Bose–Hubbard model on the ABAB chain at filling 3

Each site of the infinite ABAB chain (sites of two types alternate) holds any number of bosons, n = b†b. An A site (1/2 of all) has 2 neighbours, and a B site has 2 neighbours.
H = −Σ_⟨ij⟩ K_ij + Σ u_i, with K_ij = b_i†b_j + h.c. and u = 15n(n − 1), to which B sites add 8n.
Bound e, the lowest energy per site at mean density ⟨n⟩ = 3.

Bounds and percentage ranges are rounded outwards (lower ends down, upper ends up). Gaps and other percentages come from the printed numbers.

Anderson's bound writes H as a sum of overlapping cluster Hamiltonians h, each at least its lowest level. A chemical potential handles the density: replacing u by v = u − 70n shifts e by −210. Each h conserves N = Σ n, so small N can be diagonalized (levels at or near the minimum are rounded down, to certified floors). For the tail of large N, h is bounded by a sum of one-site floors, since ±K_ij ≤ n_i + n_j.
A bond, from A to B, has h = −K₁₂ + ½v₁ + ½v₂. For N = 0…6 the lowest levels are 0, −35.236, −66.281, −86.935, −102.815, −108.874, −109.5579. For whole n the floor is 7.5n² − 43.5n ≥ 9n − 90 on A and 7.5n² − 39.5n ≥ 9n − 78 on B, so h ≥ 9N − 168, which is at least −105 from N = 7 on. So e ≥ 210 − 109.5579 ≥ 100.442.

Trial states bound e from above. The best Gutzwiller product of one-site states that was found has n = 3. On-site energy 102 and hopping 0 give e ≤ 102.000. Products of clusters of 2 sites, holding 1/2 of the bonds, give 101.582. A pair gas starts from n = 3 everywhere, with energy 102. Exciting a bond to the normalized first-order correction to its two sites costs Δ = 26.02, with matrix element τ = 4.734. Let ψ be the square root of a distribution that excites disjoint bonds with weight y² each, y = 0.17. As ψ ≥ 0 and no off-diagonal element of H is positive, other hops can be dropped, and a bond that is excited with probability w adds at most w(Δ − 2τ/y). The monomer–dimer recursion gives w ≥ 0.02661. With 1 bond per site that adds at most −0.789, so e ≤ 101.211. Matrix-product states of bond dimension 2, 4, 8 and 12 give 101.478, 101.153, 101.152 and 101.152.

In the table, a cluster's bonds first have equal weights within a class, each with its share of its ends. Then each u, n and bond gets its own weight. The chemical potential is optimized for every entry. Sectors up to the listed N are certified one by one, on symmetric states, which hold the lowest level by Perron–Frobenius. A star is all the bonds at one site. An asterisk means that the tail's floor is reached, so a higher N could do better. Gaps from the reweighted bounds to 101.152 are relative to T = 1.67, the size of the hopping energy in the matrix-product state.
clusters | sites | N ≤ | states in the largest sector | e ≥ (equal) | e ≥ (reweighted) | gap | seconds
bonds | 2 | 24 | 25 | 100.442 | 100.442 | 43% | 0.09
stars | 3, 3 | 12 | 49 | 100.876 | 101.010 | 8.5% | 0.2
4 consecutive sites | 4 | 16 | 969 | 100.972 | 101.097 | 3.3% | 0.8
5 consecutive sites | 5, 5 | 24 | 10283 | 101.017 | 101.134* | 1.1% | 16

For the 5 consecutive sites, leaving the weights of n, of u or of the bonds unoptimized gives 101.067, 101.067 or 101.089. With all weights free, also making equivalent sites agree on every P(n) up to n = 6 adds nothing visible. Thus 101.134 ≤ e ≤ 101.152, and the Gutzwiller bound is too high by 50% to 52% of T.

With the hopping scaled by s, using reweighted 4 consecutive sites:
s | e ≥ | Gutzwiller e ≤ | its largest |⟨b⟩|
1/4 | 101.945 (limited by the tail) | 102.000 | 0
1/2 | 101.781 | 102.000 | 0
3/4 | 101.500 | 102.000 | 0
5/4 | 100.572 | 101.812 | 0.83
3/2 | 99.932 | 101.360 | 1.05
2 | 98.360 | 100.022 | 1.26
As e is concave in s, the true hopping energy at s = 1 is at least (100.572 − 101.152)/0.25 = −2.32 and at most (101.152 − 101.5)/0.25 = −1.392.